A one-dimensional cluster A₂B₂C with contact forces

The real line holds two bosons A of mass 2, two bosons B of mass 2 and one particle C of mass 1. H = Σpᵢ²/2mᵢ + Σgᵢⱼδ(xᵢ − xⱼ) over ten pairs (ħ = 1), where g(AA) = −1, g(AB) = 0, g(AC) = −2, g(BB) = −2 and g(BC) = −3. Is A₂B₂C stable, and where is the bottom E of its spectrum?

Decimal bounds, including those on the margin of stability, are rounded outwards (lower ones down, upper ones up). Percentages come from the printed bounds.

A pair of reduced mass μ has the cusp exp(−κ|x|), with κ = −μg: κ(AA) = 1 × 1 = 1, κ(AB) = 0 × 1 = 0, κ(AC) = 2 × 2/3 = 4/3, κ(BB) = 2 × 1 = 2 and κ(BC) = 3 × 2/3 = 2. So A₂ is bound at −½ × 1 × 1 = −1/2, AC is bound at −½ × 4/3 × 2 = −4/3, B₂ is bound at −½ × 2 × 2 = −2 and BC is bound at −½ × 2 × 3 = −3.

Hall–Post: the internal kinetic energy is the sum of the pairs' relative ones with weights (mᵢ + mⱼ)/9, and each weight divides that pair's energy. That gives E ≥ −(1/2)/(4/9) − 2 × (4/3)/(1/3) − 2/(4/9) − 2 × 3/(1/3) = −253/8 = −31.6250.

Barta: E is at least the least Hψ/ψ of any positive ψ. The product ψ of the ten cusps cancels every δ, and decays in each gap at the rate a = Σκ of the pairs spanning it. With vᵢ = −∂ᵢ ln ψ/mᵢ, the 16 orderings up to reflection have
ordering | a | v | Hψ/ψ = −Σ½mv² | probability, rounded to sum to 1
AABBC | 7/3, 8/3, 20/3, 20/3 | −7/6, −1/6, −2, 0, 20/3 | −497/18 | 0.0764
AABCB | 7/3, 8/3, 20/3, 4 | −7/6, −1/6, −2, 8/3, 2 | −233/18 | 0.1273
AACBB | 7/3, 8/3, 4, 4 | −7/6, −1/6, −4/3, 0, 2 | −113/18 | 0.2121
ABABC | 7/3, 19/3, 20/3, 20/3 | −7/6, −2, −1/6, 0, 20/3 | −497/18 | 0.0322
ABACB | 7/3, 19/3, 20/3, 4 | −7/6, −2, −1/6, 8/3, 2 | −233/18 | 0.0536
ABBAC | 7/3, 19/3, 19/3, 20/3 | −7/6, −2, 0, −1/6, 20/3 | −497/18 | 0.0338
ABBCA | 7/3, 19/3, 19/3, 7/3 | −7/6, −2, 0, 4, 7/6 | −265/18 | 0.0967
ABCAB | 7/3, 19/3, 19/3, 4 | −7/6, −2, 0, 7/6, 2 | −193/18 | 0.0564
ABCBA | 7/3, 19/3, 19/3, 7/3 | −7/6, −2, 0, 2, 7/6 | −193/18 | 0.0483
ACABB | 7/3, 19/3, 4, 4 | −7/6, −4, 7/6, 0, 2 | −265/18 | 0.0893
ACBAB | 7/3, 19/3, 19/3, 4 | −7/6, −4, 0, 7/6, 2 | −265/18 | 0.0564
BAABC | 4, 19/3, 20/3, 20/3 | −2, −7/6, −1/6, 0, 20/3 | −497/18 | 0.0188
BAACB | 4, 19/3, 20/3, 4 | −2, −7/6, −1/6, 8/3, 2 | −233/18 | 0.0313
BABAC | 4, 19/3, 19/3, 20/3 | −2, −7/6, 0, −1/6, 20/3 | −497/18 | 0.0197
BACAB | 4, 19/3, 19/3, 4 | −2, −7/6, 0, 7/6, 2 | −193/18 | 0.0164
BBAAC | 4, 4, 19/3, 20/3 | −2, 0, −7/6, −1/6, 20/3 | −497/18 | 0.0313
The least value, in AABBC, ABABC, ABBAC, BAABC, BABAC and BBAAC, proves E ≥ −497/18 ≥ −27.6112. The probabilities go as 1/Πa, halved for ABCBA and BACAB with no separate mirror image, and averaging with their unrounded values gives E ≤ −977/66 ≤ −14.8030.

The v need not be a gradient. Squaring ∂ᵢ + mᵢvᵢ proves E ≥ −max Σ½mv² whenever the separation speeds of two neighbours, before and after their exchange, add up to at least −2g: 2 for AA, 0 for AB, 4 for AC, 4 for BB and 6 for BC. The optimum rounds to this, with v reversed and negated in mirror images.
ordering | v | Σ½mv²
AABBC | −1.22, −0.22, −1.53, 0.47, 5.02 | 16.6988
AABCB | −1.49, −0.49, −1.9, 1.61, 3.06 | 16.72985
AACBB | −2.12, −1.12, −1.5, 0.99, 2.99 | 16.794
ABABC | −1.05, −1.54, −0.23, 0.25, 5.13 | 16.74795
ABACB | −1.38, −1.97, −0.56, 1.86, 2.98 | 16.7091
ABBAC | −0.99, −1.68, 0.32, −0.16, 5.06 | 16.7323
ABBCA | −1.34, −2.21, −0.21, 3.33, 2.11 | 16.72035
ABCAB | −1.62, −2.37, −0.04, 1.54, 2.47 | 16.7146
ABCBA | −1.53, −2.46, 0, 2.46, 1.53 | 16.785
ACABB | −2.24, −3.12, 1.26, 0.27, 2.27 | 16.6982
ACBAB | −2.12, −3.35, 0.32, 1.31, 2.18 | 16.67655
BAABC | −1.55, −1.06, −0.06, 0.12, 5.13 | 16.70255
BAACB | −2.02, −1.43, −0.43, 1.93, 2.92 | 16.69905
BABAC | −1.63, −0.94, 0.09, −0.09, 5.14 | 16.7665
BACAB | −2.39, −1.64, 0, 1.64, 2.39 | 16.8034
BBAAC | −1.86, 0.14, −0.89, 0.11, 4.99 | 16.73345
In AABBC, for instance, AA has 2 × 1 = 2, AB has −1.31 + 1.31 = 0 with ABABC, BB has 2 × 2 = 4 and BC has 4.55 + 1.45 = 6 with AABCB. Hence E ≥ −16.8034.

For an upper bound, let the rate in a gap depend freely on the two groups that it separates: a = 3.1 for A–AB₂C, 4.9 for B–A₂BC, 5.5 for C–A₂B₂, 4.1 for A₂–B₂C, 7 for AB–ABC, 6.6 for AC–AB₂, 5.6 for B₂–A₂C and 6.9 for BC–A₂B.
ordering | probability, rounded to sum to 1 | v | Σ½mv² | contacts Σga
AABBC | 0.0908 | −1.55, −0.5, −1.4, 0.7, 5.5 | 20.23 | −3.1 − 13.8 − 16.5 = −33.4
AABCB | 0.1019 | −1.55, −0.5, −1.4, 2, 2.45 | 12.62 | −3.1 − 20.7 − 14.7 = −38.5
AACBB | 0.1255 | −1.55, −0.5, −1.5, 0.35, 2.45 | 9.903 | −3.1 − 8.2 − 16.8 − 9.8 = −37.9
ABABC | 0.0532 | −1.55, −1.95, 0.05, 0.7, 5.5 | 21.82 | −16.5
ABACB | 0.0597 | −1.55, −1.95, 0.05, 2, 2.45 | 14.21 | −13.8 − 14.7 = −28.5
ABBAC | 0.0556 | −1.55, −1.95, 0.2, 0.55, 5.5 | 21.67 | −14 − 11 = −25
ABBCA | 0.0986 | −1.55, −1.95, 0.2, 3.5, 1.55 | 14.77 | −14 − 19.8 − 6.2 = −40
ABCAB | 0.0588 | −1.55, −1.95, 0, 1.05, 2.45 | 13.31 | −21 − 14 = −35
ABCBA | 0.0465 | −1.55, −1.95, 0, 1.95, 1.55 | 12.41 | −21 − 21 = −42
ACABB | 0.0780 | −1.55, −3.5, 0.5, 0.35, 2.45 | 14.90 | −6.2 − 13.2 − 9.8 = −29.2
ACBAB | 0.0624 | −1.55, −3.5, −0.2, 1.05, 2.45 | 15.67 | −6.2 − 19.8 = −26
BAABC | 0.0336 | −2.45, −1.05, 0.05, 0.7, 5.5 | 22.72 | −7 − 16.5 = −23.5
BAACB | 0.0377 | −2.45, −1.05, 0.05, 2, 2.45 | 15.11 | −7 − 13.8 − 14.7 = −35.5
BABAC | 0.0352 | −2.45, −1.05, 0.2, 0.55, 5.5 | 22.57 | −11
BACAB | 0.0186 | −2.45, −1.05, 0, 1.05, 2.45 | 14.21 | −14 − 14 = −28
BBAAC | 0.0439 | −2.45, −0.35, −0.5, 0.55, 5.5 | 21.80 | −9.8 − 6.6 − 11 = −27.4
The unrounded entries give E ≤ −15.8921, and sums of 3, 8 and 24 such functions, with identical particles told apart and then symmetrized, give −16.0158, −16.1098 and −16.1416 (4.0 s).

Against E ≤ −16.1416, relative gaps are 96% for Hall–Post, 71% for Barta and 3.6% for the unrounded v, whose bound is −16.7286 (50 ms). Uncertified, the optimum's multipliers (and the trial state) give probability 0.088 (0.111) to AACBB, 0.089 (0.098) to ABBCA and 0.111 (0.095) to AABBC, the trial state's three likeliest orderings, while ⟨δ⟩ is 1.74 (1.80) for AA, 1.48 (1.63) for AB, 2.21 (2.02) for AC, 2.81 (2.88) for BB and 2.88 (2.78) for BC.

The same bound on the fragments gives thresholds of at least −13.0001 for A + AB₂C, at least −11.2621 for A₂ + B₂C, at least −8.2204 for B + A₂BC, at least −6.2163 for B₂ + A₂C, at least −4.8893 for AB + ABC, at least −3.5001 for BC + A₂B, at least −3.3335 for AC + AB₂ and at least −2.5001 for C + A₂B₂. So A₂B₂C is stable, by at least 3.1415, or about 19% of |E|.